A four-state model of the C6–C7 π bond order in heptafulvene, bounded by hand

Heptafulvene, C₈H₈, is the planar ring C(CH₂)–CH–CH–CH–CH–CH–CH, numbered 1 to 7 in that order, with C8 on C1. The ring atoms lie on a circle in the yz plane, with z pointing from its centre to C1 and numbers increasing from +z towards +y, and outside bonds are radial (120° angles within substituents). Its bonds, and their symmetric copies, are C1–C2 = 1.47, C2–C3 = 1.36, C3–C4 = 1.45, C4–C5 = 1.36, C1–C8 = 1.37 and C–H = 1.09 Å. Take the Coulomb Hamiltonian Ĥ of 8 π electrons (48 more are frozen) in 8 orbitals: π₁² π₂² π₃² π₄² of Hartree–Fock (RHF) in cc-pVDZ, and the 4 virtual π combinations closest to the STO-3G space. A is the C6–C7 π bond order, ½(u†v + v†u) summed over spin, for their atomic p_x orbitals u and v, averaged over its C₂v images. Atomic orbitals are the valence STO-3G functions, projected on the active orbitals and Löwdin-orthogonalized.

Keep only the RHF determinant Φ and the normalized parts π₄² → π₆² of ĤΦ, π₃ → π₅ of AΦ and π₃ π₄ → π₅ π₆ of ĤΦ. In that order, rounding defines a finite model. With rows separated by semicolons, the energy above Φ's, in 0.01 Eh, is
H = [0, 6, 0, 5; 6, 56, 0, 1; 0, 0, 38, −1; 5, 1, −1, 68],
and A = 0.8922 + 0.01B, with
B = [0, 0, 8, 0; 0, −37, 0, 0; 8, 0, −36, −5; 0, 0, −5, −55].
Enclose ⟨B⟩ in the lowest eigenvector ψ of H, whose eigenvalue is E₀. Bounds are rounded outwards.

The bounds on s² and 2sΔ, and the second proof's energy U, are rounded up before they are used. Widths and the percentage come from the printed numbers.

Without its first row and column, H has Gershgorin discs that start at 56 − 1 = 55, 38 − 1 = 37 and 68 − 1 − 1 = 66. By interlacing, its second eigenvalue is at least β = 37. The discs of B give −60 ≤ B ≤ 8. A trial vector with mean energy U and variance σ² is within an angle of ψ whose sine s obeys s² ≤ σ²/(σ² + (β − U)²). If B has mean b and variance Δ² in it, splitting ψ along and across it gives b − 2sΔ − s²(b + 60) ≤ ⟨B⟩ ≤ b + 2sΔ + s²(8 − b).

Φ itself has U = b = 0, σ² = 6² + 5² = 61 and Δ² = 8² = 64. So s² ≤ 61/(61 + 37²) ≈ 0.0427, 2sΔ ≤ 3.31, and ⟨B⟩ lies in [−5.9, 3.7].

First-order perturbation theory gives (1, −6/56, 0/38, −5/68), and 20 times that rounds to v = (20, −2, 0, −1). Then v·v = 405, Hv = (−17, 7, 1, 30) and Bv = (0, 74, 165, 55), so U = −384/405 ≈ −0.94815, σ² = 1239/405 − U² ≈ 2.1603, b = −203/405 ≈ −0.501 and Δ² = 35726/405 − b² ≈ 87.96. So s² ≤ 2.1603/(2.1603 + 37.948²) ≈ 0.00150, 2sΔ ≤ 0.727, and ⟨B⟩ lies in [−1.4, 0.3].

Correcting each entry but the first by its residual over H_ii − U gives (20, −2 − 5.1/56.9, −1/38.9, −1 − 29.1/68.9), and 5 times that rounds to v = (100, −10, 0, −7). Then v·v = 10149, Hv = (−95, 33, 7, 14) and Bv = (0, 370, 835, 385), so U = −9928/10149 ≈ −0.9782245, σ² = 10359/10149 − U² ≈ 0.063769, b = −6395/10149 ≈ −0.630 and Δ² = 982350/10149 − b² ≈ 96.40. So s² ≤ 0.063769/(0.063769 + 37.978²) ≈ 4.43×10⁻⁵, 2sΔ ≤ 0.131, and ⟨B⟩ lies in [−0.77, −0.49].

A second proof needs no gap. If H + λB − L is positive, its mean in ψ gives λ⟨B⟩ ≥ L − E₀ ≥ L − U, with U = −0.9782 from the last v. Each L is just under the lowest eigenvalue of H + λB, found numerically, at the best of 12 round λ of each sign. For λ = 0.02 and L = −0.9943 that matrix is [0.9943, 6, 0.16, 5; 6, 56.2543, 0, 1; 0.16, 0, 38.2743, −1.1; 5, 1, −1.1, 67.8943]. Eliminating from the last row up, exactly but shown rounded, leaves [0.62608, 5.92636, 0.24101; 5.92636, 56.23957, 0.0162; 0.24101, 0.0162, 38.25648], then [0.62456, 5.92625; 5.92625, 56.23956], and finally 0.62456 − 5.92625²/56.23956 ≈ 8×10⁻⁵. All pivots are positive, so ⟨B⟩ ≥ (−0.9943 + 0.9782)/0.02 = −0.805.

For λ = −0.02 and L = −0.9664 that matrix is [0.9664, 6, −0.16, 5; 6, 57.7064, 0, 1; −0.16, 0, 39.6864, −0.9; 5, 1, −0.9, 70.0664]. Eliminating from the last row up, exactly but shown rounded, leaves [0.6096, 5.92864, −0.09578; 5.92864, 57.69213, 0.01284; −0.09578, 0.01284, 39.67484], then [0.60936, 5.92867; 5.92867, 57.69212], and finally 0.60936 − 5.92867²/57.69212 ≈ 0.0001. All pivots are positive, so ⟨B⟩ ≤ (−0.9664 + 0.9782)/(−0.02) = −0.59.

The second proof's interval is 1.3 times narrower than the first proof's best. Together they put ⟨B⟩ in [−0.77, −0.59], and this model's ⟨A⟩ in [0.8845, 0.8863]. Diagonalization (uncertified) gives E₀ = −0.9793, a second eigenvalue of 38.0 against β = 37, and ⟨B⟩ = −0.697, of whose size the width is 26%. With all ¹A₁ states of these orbitals, ⟨A⟩ would be 0.835; the bounds cover neither the truncation nor the rounding.